A Delsarte–Yudin test of an eigenspace embedding of the block graph of a Steiner system S(2, 5, 45) as a ground state of 1/r² on S⁴³

N = 99 classical particles lie on the unit sphere in ℝ⁴⁴, and r is the chord between two. The energy E sums 1/r² over all 4851 pairs, and E₀ is its minimum. The candidate is the vertices of the block graph of a Steiner system S(2, 5, 45), which is distance-regular with intersection array {50, 24; 1, 25}, projected on the eigenspace 5 of its adjacency matrix and normalized.

Bounds are rounded outwards (lower ones down, upper ones up). Unlike other decimals, differences from a bound (also as percentages) use its printed value.

A vertex has 50, 48 others at graph distances 1, 2. The eigenvalue equation for the inner products t_i at distance i reads 50t₁ = 5, 1 + 25t₁ + 24t₂ = 5t₁, so they are 1/10, −1/8. Their squares sum to 9/4 over all vertices, which confirms the dimension 99/(9/4) = 44.

With t = x·y = 1 − r²/2, a pair has f(t) = 1/(2 − 2t). The zonal polynomials of S⁴³ are P₁ = t, P₂ = (44t² − 1)/43, P₃ = (46t³ − 3t)/43, P₄ = (736t⁴ − 92t² + 1)/645, … Decimals are calculated from unrounded values, and then rounded.
t | partners n | f | P₂ | P₃ | P₄
−1/8 | 48 | 4/9 | −5/688 | 73/11008 | −11/27520
1/10 | 50 | 5/9 | −14/1075 | −127/21500 | 32/134375
So E/N = ½ Σ n f = 221/9. The candidate's structure factors S_k = 1 + Σ n P_k are S₁ = 0, S₂ = 0, S₃ = 3519/3440, S₄ = 42687/43000, so it's a 2-design. Any configuration's S_k are sums of squares, and for h = Σ c_k P_k,
2E/N = 99c₀ − h(1) + Σ n (f − h) + Σ_(k≥1) c_k S_k.
A bound needs h ≤ f and c₁, c₂, … ≥ 0.

Interpolating f at its own −1/8, −1/8, 1/10, 1/10 gives Newton coefficients 4/9, 32/81, 320/729, 3200/6561, and h = 36920/72171 + (26762/50301) P₁ + (12040/24057) P₂ + (68800/150903) P₃. It proves E₀/N ≥ 24.322, and misses the candidate by (c₃S₃)/2 ≈ 0.23.

In an ideal 3-design, the 98 partners would have Σt = −1, Σt² = 5/4, Σt³ = −1. Gauss quadrature puts them at the roots of 216t² + 172t − 1, that is at −0.8021, 0.0058, with weights 1.94, 96.06. Let h touch f nearby. The divided differences of f at −2/3, −2/3, 0, 0 are
order 0: 3/10, 3/10, 1/2, 1/2
order 1: 9/50, 3/10, 1/2
order 2: 9/50, 3/10
order 3: 9/50
Newton's products expand as
t + 2/3 = 2/3 + P₁
(t + 2/3)² = 185/396 + (4/3) P₁ + (43/44) P₂
(t + 2/3)²t = 1/33 + (211/414) P₁ + (43/33) P₂ + (43/46) P₃
So h = 1121/2200 + (1177/2300) P₁ + (903/2200) P₂ + (387/2300) P₃. The slack f − h = (9/50)(t + 2/3)²t²/(1 − t) is nonnegative on [−1, 1). Hence E₀/N ≥ (99c₀ − h(1))/2 = (99 × 1121/2200 − 8/5)/2, and
24.422 ≤ E₀/N ≤ 24.556.

These bounds differ by 0.134, which is 25% of the 0.542 saved over random positions. Of the slack, 13.2% comes from t = −1/8, 22.1% from t = 1/10 and 64.7% from S₃.

Lower degrees give 24.25 (degree 1, contacts at −0.01) and 24.40 (degree 2, contacts at −1, 0.003).